Building the Kantorovich potential of three electrons on 10 sites of a triangular lattice

A finite lattice model has three electrons, at most one per site. Along two unit vectors at 60°, the sites are A (1,0), B (2,0), C (3,0), D (4,0), E (1,1), F (2,1), G (3,1), H (0,2), J (1,2), K (2,2):

  A B C D
   E F G
  H J K

The Coulomb pair energy 60/r is rounded to w = 60, 35, 30, 23, 20, 17 at squared distances r² = 1, 3, 4, 7, 9, 12. The mean occupations are ρ = A 0.5, B 0.1, C 0.3, D 0.3, E 0.3, F 0.2, G 0.4, H 0.4, J 0.1, K 0.4. A plan is a mixture of configurations (lists of occupied sites) with these means, and V is the least mean repulsion of any plan. No quantum state with these occupations has less.

The pair energies are
   B  C  D  E  F  G  H  J  K
A 60 30 20 60 35 23 35 30 23
B    60 30 60 60 35 30 35 30
C       60 35 60 60 23 30 35
D          23 35 60 17 23 30
E             60 30 60 60 35
F                60 35 60 60
G                   23 35 60
H                      60 30
J                         60

Given any potential u on the sites, call a configuration's repulsion minus its sum of u its net energy. If c is the lowest of the 120 net energies, averaging gives V ≥ c + Σ u_i ρ_i. Start from u = 0. The lowest configuration is ADH, so V ≥ c = 20 + 35 + 17 = 72.

If every lowest configuration has at most k electrons in a set S, but ρ(S) > k, raising u on S by δ gains δ(ρ(S) − k), until a fuller configuration ties. Each step scans many sets for an S with a large gain. It lists the configurations that are lowest, then one that ties with them soonest and its present net energy.
1. S = CEF has ρ = 0.8 but gets none from ADH. DFH has 1 there, at 87, so δ = 15. Now u = (0, 0, 15, 0, 15, 15, 0, 0, 0, 0), c = 72, V ≥ 84.
2. S = G has ρ = 0.4 but gets none from ADH, DFH. AGH has 1 there, at 81, so δ = 9. Now u = (0, 0, 15, 0, 15, 15, 9, 0, 0, 0), c = 72, V ≥ 87.6.
3. S = BFGJK has ρ = 1.2 but gets at most 1 from ADH, AGH, DFH. AGJ has 2 there, at 88 − 9 = 79, so δ = 7. Now u = (0, 7, 15, 0, 15, 22, 16, 0, 7, 7), c = 65, V ≥ 89.
4. S = CE has ρ = 0.6 but gets none from AGH, AGJ, BGH, DFH. ACK has 1 there, at 88 − 15 − 7 = 66, so δ = 1. Now u = (0, 7, 16, 0, 16, 22, 16, 0, 7, 7), c = 65, V ≥ 89.6.
5. S = ABEF has ρ = 1.1 but gets at most 1 from ACK, AGH, AGJ, BGH, CHK, DEK, DFH. ADF has 2 there, at 90 − 22 = 68, so δ = 3. Now u = (3, 10, 16, 0, 19, 25, 16, 0, 7, 7), c = 62, V ≥ 89.9.
6. S = CEFG has ρ = 1.2 but gets 1 from ACK, ADF, AGH, AGJ, BGH, DEK, DFH. CEK has 2 there, at 105 − 16 − 19 − 7 = 63, so δ = 1. Now u = (3, 10, 17, 0, 20, 26, 17, 0, 7, 7), c = 61, V ≥ 90.1.

The lowest configurations can now be mixed into ρ, and such a plan attains the bound:
probability | configuration | repulsion | sum of u
0.2 | AGH | 23 + 35 + 23 = 81 | 20
0.2 | CEK | 35 + 35 + 35 = 105 | 44
0.1 | ACK | 30 + 23 + 35 = 88 | 27
0.1 | ADF | 20 + 35 + 35 = 90 | 29
0.1 | AGJ | 23 + 30 + 35 = 88 | 27
0.1 | BGH | 35 + 30 + 23 = 88 | 27
0.1 | DEK | 23 + 30 + 35 = 88 | 27
0.1 | DFH | 35 + 17 + 35 = 87 | 26
Hence V = 0.2·81 + 0.2·105 + 0.1·88 + 0.1·90 + 0.1·88 + 0.1·88 + 0.1·88 + 0.1·87 = 90.1, which is 63.64 below the mean field, Σ_{i<j} w_ij ρ_i ρ_j = 153.74. Relative to that 63.64, the gap was 28% initially, 9.6% after step 1, 1.7% after step 3 and 0.31% after step 5.

Since c doesn't depend on ρ, the same u is a tangent bound for every other density:
charge moved | tangent bound | exact | an optimal plan
0.1 from K to C | 90.1 + 0.1·10 = 91.1 | 92.3 | 0.2 AGH + 0.1 ACJ + 0.1 ACK + 0.1 ADF + 0.1 BGH + 0.1 CEG + 0.1 CEK + 0.1 DEK + 0.1 DFH
0.2 from A to J | 90.1 + 0.2·4 = 90.9 | 91.2 | 0.3 AGJ + 0.2 CEK + 0.2 DFH + 0.1 BGH + 0.1 CHK + 0.1 DEK
0.3 from D to J | 90.1 + 0.3·7 = 92.2 | 98.7 | 0.3 AGJ + 0.2 AFH + 0.2 CEK + 0.1 BHK + 0.1 CHK + 0.1 EGJ
0.3 from H to K | 90.1 + 0.3·7 = 92.2 | 97.5 | 0.3 DEK + 0.2 ACK + 0.2 AFG + 0.1 AGK + 0.1 BGJ + 0.1 CHK